The ground-state spin of Fe₈ as a sulfide-bridged singly bridged double cubane

Sites 1, 2, 3, 6, 7, 8 are Fe³⁺ (s = 5/2); sites 4, 5 are Fe²⁺ (s = 2). H = Σ J Sᵢ·Sⱼ over 13 bonds (model values, cm⁻¹):
J = 300 on 1–2, 1–3, 2–3, 6–7, 6–8, 7–8
J = 100 on 1–4, 2–4, 3–4, 4–5, 5–6, 5–7, 5–8
Without diagonalizing, which total spin from 0 to 19 has the least energy E(S)? M is the total Sᶻ.

Bounds are rounded outwards (lower ones down, upper ones up). Differences and the percentage come from the printed bounds.

Lieb–Mattis fails on the loop 1–2–3–1, with its 3 antiferromagnetic bonds. A best collinear state turns 2, 3, 5, 6 down and frustrates 1–4, 2–3, 5–6, 7–8, for an energy −14650 + 2×4750 = −5150 and |M| = 0.

S(A) sums the spins on the sites A, and a ⊗ b → c gives the sizes of two spins and of their sum. In a coupled state Sᵢ acts as gᵢS(A) (projection theorem), with g = 1 at first. Joining A to B adds the energy K times the product S(A)·S(B), where K = Σ J gᵢgⱼ over the bonds between them:
  S₇ with S₈, 5/2 ⊗ 5/2 → 3: product (12 − 8.75 − 8.75)/2 = −2.75, K = 300, energy −825; g scales by 1/2 and 1/2.
  S₆ with S(7,8), 5/2 ⊗ 3 → 1/2: product (0.75 − 8.75 − 12)/2 = −10, K = 2×300×(1/2) = 300, energy −3000; g scales by (8.75 − 10)/0.75 = −5/3 and 8/3.
  S₅ with S(6,7,8), 2 ⊗ 1/2 → 3/2: product (3.75 − 6 − 0.75)/2 = −1.5, K = 100×(−5/3) + 2×100×(4/3) = 100, energy −150; g scales by (6 − 1.5)/3.75 = 6/5 and −1/5.
  S₄ with S(5,6,7,8), 2 ⊗ 3/2 → 1/2: product (0.75 − 6 − 3.75)/2 = −4.5, K = 100×(6/5) = 120, energy −540; g scales by (6 − 4.5)/0.75 = 2 and −1.
  S₃ with S(4…8), 5/2 ⊗ 1/2 → 2: product (6 − 8.75 − 0.75)/2 = −1.75, K = 100×2 = 200, energy −350; g scales by (8.75 − 1.75)/6 = 7/6 and −1/6.
  S₁ with S(3…8), 5/2 ⊗ 2 → 5/2: product (8.75 − 8.75 − 6)/2 = −3, K = 300×(7/6) + 100×(−1/3) = 950/3, energy −950; g scales by (8.75 − 3)/8.75 = 23/35 and 12/35.
  S(1,3…8) with S₂, 5/2 ⊗ 5/2 → 0: product (0 − 8.75 − 8.75)/2 = −8.75, K = 300×(23/35) + 300×(2/5) + 100×(−4/35) = 2140/7, energy −2675.
So min E ≤ −825 − 3000 − 150 − 540 − 350 − 950 − 2675 = −8490, with S = 0. A matrix-product state certifies E(0) ≤ −8494.9. Any sector with a lower bound above that is out.

Split H − 350M into solvable pieces, whose minima add up to a lower bound. M′ is a piece's own M:
  100 S₄·S₅ − 200M′ is least at 2 ⊗ 2 → 1: 100×(−5) − 200×1 = −700
  100 S(1,2,3)² − 200M′ is least at spin 1/2: 100×0.75 − 200×(1/2) = −25; likewise S(6,7,8)²
  50 S(1,2,3,4)² − 150M′ is least at spin 1/2: 50×0.75 − 150×(1/2) = −37.5; likewise S(5,6,7,8)²
Bonds in several pieces get their full J: 200 + 100 = 300 on 1–2 (and bonds equivalent by symmetry). The pieces' fields total 200 + 150 = 350 on every site. Subtract the squares' s(s+1) terms, 8475. The sum is −700 − 2×25 − 2×37.5 − 8475 = −9300, so at M = S, E(S) ≥ −9300 + 350S. That reaches −8494.9 at S ≈ 2.30, and excludes S ≥ 3.

A moment bound minimizes ⟨H⟩ requiring only ⟨O†O⟩ ≥ 0 for spin polynomials O of a given degree (at degree 3, scalars and vectors on connected sites), and that S² acts as S(S+1) in the moments used. Optimality adds two facts about a sector's lowest state: ⟨[H, Sᵢ·Sⱼ×Sₖ]⟩ = 0, and ⟨[O, [H, O]]⟩ ≥ 0 for O = Σ c Sᵢ·Sⱼ. Certified bounds on E(S) (costs are for S = 0), with a dash where one wasn't run:
S | multiplets | degree 1 (5 moments, <0.1 s) ≥ | degree 2 (37, <0.1 s) ≥ | + optimality (37, <0.1 s) ≥ | + degree 3 (111, 0.3 s) ≥ | trial ≤
0 | 2085 | −8675.1 | −8505.4 | −8505.4 | −8504.1 | −8494.9
1 | 6005 | −8585.1 | −8413.2 | −8410.4 | −8407.9 | −8399.9
2 | 9225 | −8405.1 | – | – | – | –
The spins not listed are already excluded.

Degree 1 removes S = 2; degree 2 removes S = 1. E(0) is enclosed to 9.2 cm⁻¹ (0.11% of 8494.9). So the ground state has S = 0, as the collinear state suggests. The lowest level of another spin lies between −8407.9 + 8494.9 = 87 and −8399.9 + 8504.1 = 104.2 cm⁻¹ higher.

Uncertified, symmetrized ⟨Sᵢ·Sⱼ⟩ at S = 0 in the last relaxation (trial state in brackets), for one bond of each symmetry class: −4.30 (−4.25) on 1–2, −0.32 (−0.49) on 1–4, −5.67 (−5.50) on 4–5.